The magnetization curve of the spin-(2, 3/2) Heisenberg chain with single-ion anisotropy

Each cell n ∈ ℤ has spins aₙ and bₙ of lengths 2 and 3/2 (ħ = 1), and

H = H₀ − h Sᶻ_total, with H₀ = Σₙ [aₙ·bₙ + bₙ·aₙ₊₁ + 0.25 [(aᶻₙ)² + (bᶻₙ)²]].

Bound M, the ground state's Sᶻ per cell, for h ≥ 0.

Bounds on energies, M and h are rounded outwards (lower ones down, upper ones up). Widths come from the printed bounds.

Let e(h) be the ground-state energy per cell. At h = 4.2, the translates of

K = 0.4 a₁·b₁ + 0.6 a₂·b₂ + b₁·a₂ − 0.1 (aᶻ₁)² + 0.35 (aᶻ₂)² + 0.3 (bᶻ₁)² − 0.05 (bᶻ₂)² − 0.5 aᶻ₁ − 3.7 aᶻ₂ − 3.2 bᶻ₁ − bᶻ₂

add up to H. The lowest sectors of K begin at −10.309 for total Sᶻ = 1 (56 states), −10.512 for 2 (46), −10.669 for 3 (33) and −10.645 for 4 (20). So e(4.2) ≥ −10.669.

Below, L ≤ e comes in the same way from clusters of up to five spins, with the best added operator that cancels between translates. These are separate certificates, which are not printed, and L(4.2) = −10.564 improves on the bound from K. A matrix-product state with ⟨H₀⟩ ≤ ε and magnetization m (both rounded safely) gives e ≤ U = ε − hm, rounded up. Reversing all spins shows that M ≥ 0 for h > 0. A ground state at h is a trial state at h′, so (h′ − h)M ≤ U(h) − L(h′), and the best h′ on each side gives the last column. A cluster certificate proves M = 3.5 for h > 7.610.

h | ε | m | U | L | proved M
0 | −6.6981 | 0 | −6.6981 | −6.868 | within ±0.42
0.6 | −6.6098 | 0.2999 | −6.7897 | −6.96 | 0 to 0.67
1.2 | −6.3917 | 0.5457 | −7.0465 | −7.202 | 0.14 to 0.90
1.8 | −6.0571 | 0.7687 | −7.4407 | −7.592 | 0.40 to 1.13
2.4 | −5.569 | 1.0008 | −7.9709 | −8.116 | 0.64 to 1.37
3 | −4.9112 | 1.2442 | −8.6438 | −8.787 | 0.87 to 1.61
3.6 | −4.0787 | 1.4964 | −9.4657 | −9.604 | 1.13 to 1.84
4.2 | −3.0707 | 1.7548 | −10.4408 | −10.564 | 1.39 to 2.10
4.8 | −1.8833 | 2.0186 | −11.5725 | −11.696 | 1.68 to 2.35
5.4 | −0.5116 | 2.2875 | −12.8641 | −12.978 | 1.94 to 2.57
6 | 1.051 | 2.5616 | −14.3186 | −14.403 | 2.23 to 2.84
6.6 | 2.8183 | 2.8421 | −15.9395 | −16.02 | 2.56 to 3.10
7.2 | 4.8558 | 3.1372 | −17.732 | −17.799 | 2.85 to 3.35
7.8 | 7.5625 | 3.5 | −19.7375 | −19.7375 | 3.5

The trial magnetization rises at every step of this grid until it saturates.

At h = 3.6, the rows 3 and 4.2 give (−8.787 + 9.4657)/0.6 ≤ M ≤ (−9.4657 + 10.564)/0.6. That interval depends on the cluster (a run of sites in the order a₁, b₁, a₂, …) as follows. The row a₁…b₂ beats the −10.669 of K on the same cluster, because K has only simple weights and no other added operator.

best of up to three clusters of each length, by the sum of both L | L(3) | L(4.2) | M(3.6) | width, as a part of saturation | time
b₁a₂b₂ | −9.101 | −10.89 | 0.60 to 2.38 | 51% | 0.2 s
a₁…b₂ | −8.87 | −10.638 | 0.99 to 1.96 | 28% | 0.9 s
first table (up to 5 spins) | −8.787 | −10.564 | 1.13 to 1.84 | 20% | 8 s

The rounded table can't prove an exactly flat plateau, but it limits how wide one can be. A state of magnetization M has ⟨H₀⟩ ≥ L + hM for every row of the first table. To be a ground state it must lie at or below every trial energy, which is possible only between the fields listed here for chosen values of M.

M | ⟨H₀⟩ ≥ | lowest h | highest h
1/2 | −6.602 | (−6.602 + 6.6981)/0.5 ≥ 0.19 | (−6.0571 + 6.602)/(0.7687 − 0.5) ≤ 2.03
3/2 | −4.204 | (−4.204 + 4.9112)/(1.5 − 1.2442) ≥ 2.76 | (−3.0707 + 4.204)/(1.7548 − 1.5) ≤ 4.45
5/2 | 0.597 | (0.597 + 0.5116)/(2.5 − 2.2875) ≥ 5.21 | (2.8183 − 0.597)/(2.8421 − 2.5) ≤ 6.50